A spin glass with local fields on the square-octagon lattice, repeating every 24 sites

The infinite square-octagon lattice consists of the integer points (x, y) with exactly one coordinate divisible by 3, with metric R² = x² + y². Spins σ = ±1 have H = −Σ J σσ′ − Σ η σ, with bonds on the pairs at R² = 1 and those at 2. The couplings have periods (9,0) and (0,6). A cell's sites are a (1,0), b (2,0), c (4,0), d (5,0), e (7,0), f (8,0), g (0,1), h (3,1), i (6,1), j (0,2), k (3,2), l (6,2), m (1,3), n (2,3), o (4,3), p (5,3), q (7,3), r (8,3), s (0,4), t (3,4), u (6,4), v (0,5), w (3,5), x (6,5). Two letters name a bond, which may cross into the next cell. Unless listed, J = 1 and η = 0.

Sample 1: J = −1 on av, fv, ko, op, ot; η = −1 on f, m, t, x; η = 1 on i; η = −2 on d; η = 2 on e, w.
Sample 2: J = −1 on av, cd, ef, ei, ms; η = −1 on d, i, v; η = 1 on m, w; η = −2 on c, h; η = 2 on j, s, t.
Sample 3: J = −1 on ab, cw, ei, hk, jm, nt, pu, rs; η = −1 on e, q, s; η = 1 on w; η = −2 on u; η = 2 on m, n.
Sample 4: J = −1 on mn, ot; η = −1 on a, o, q, u; η = −2 on c; η = 2 on g, i, j.

Bound each sample's ground-state energy per cell, E₀, over all configurations of the infinite lattice.

Per cell, E = −S + 2W, where S is the sum of the strengths |J| and |η|, and W is that sum over the broken (positive) terms. A loop with a negative product of J, or a path [a…b] with a negative product of J and its two end fields, must break one of these terms. If such loops and paths are weighted so that those through each term add to at most its strength, their total weight is at most W. Those tried here repeat no letter, paths have at most 6 terms, and loops must close in the infinite lattice.

Sample 1 has S = 47. Its shortest candidates have 3 terms ([di], [ef], [ex], [tw]), and the best weights give W ≥ 4. Breaking di, ef, ex, tw in every cell would pay for these, but gives [dcw] no break. Allowing up to 4, 5, 6, 8 terms (10, 15, 24, 26 candidates) gives 5, 5, 11/2, 6.
The certificate puts weight 1 on [dcw], [die]; 1/2 on [ef], [ex], [tw], [fvsm], [mntw], [ilqux], [ilpot], efvsrqux. So E₀ ≥ −47 + 2·6 = −35.
Setting σ = +1 only on o, v breaks sv, e, i, w (a single letter is a field), so W = 6 and E₀ = −35. The shortest loops and paths proved 67% of W. A ground state can break terms with spare strength only at zero density, and here these are ab, ag, av, bh, bw, ch, dx, fg, gj, hk, jm, jr, kn, ko, lp, lq, mn, ms, nt, op, ot, pu, qr, rs.

Sample 2 has S = 51. Its shortest candidates have 3 terms ([cd], [cw], [ms], [sv]), and the best weights give W ≥ 4. Breaking cd, cw, ms, sv in every cell would pay for these, but gives agfv no break. Allowing up to 4, 5, 6 terms (13, 26, 49 candidates) gives 7, 8, 9.
The certificate puts weight 1 on [cd], [cw], [ms], [sv], agfv, diex, [hknt], [hbwt], [ilqrj]. So E₀ ≥ −51 + 2·9 = −33.
Setting σ = −1 only on c, f, h, i, v breaks bh, cw, di, fg, hk, il, ms, sv, d, so W = 9 and E₀ = −33. The shortest loops and paths proved 44% of W. Strength is spare on ab, ch, ef, gj, jm, ko, lp, mn, op, ot, pu, qu, rs, ux, j.

Sample 3 has S = 46. Its shortest candidate has 3 terms ([ms]), and the best weights give W ≥ 1. Breaking ms in every cell would pay for it, but gives bhcw no break. Allowing up to 4, 5, 6 terms (8, 13, 21 candidates) gives 5, 5, 6.
The certificate puts weight 1 on bhcw, diex, knto, lpuq, [qrs], [efvsm]. So E₀ ≥ −46 + 2·6 = −34.
Setting σ = +1 only on b, k, m, n, o, p, s, t, w breaks bh, ei, lp, nt, sv, s, so W = 6 and E₀ = −34. The shortest loops and paths proved 17% of W. Strength is spare on ab, ag, av, cd, fg, gj, hk, il, jm, jr, mn, op, tw, ux, m, n, u, w.

Sample 4 has S = 48. Its shortest candidate has 3 terms ([ag]), and the best weights give W ≥ 1. Breaking ag in every cell would pay for it, but gives knto no break. Allowing up to 4, 5, 6 terms (6, 15, 31 candidates) gives 4, 5, 7.
The certificate puts weight 1 on knto, [cdi], [jrq], [ilpo], [avsmj], [chbag], [gfexu]. So E₀ ≥ −48 + 2·7 = −34.
Setting σ = +1 only on g, j, m, r, s breaks ag, fg, ot, qr, sv, i, so W = 7 and E₀ = −34. The shortest loops and paths proved 14% of W. Strength is spare on bw, cw, dx, ei, fv, gj, hk, lq, mn, pu, qu, rs, tw.

All this took 0.2 s.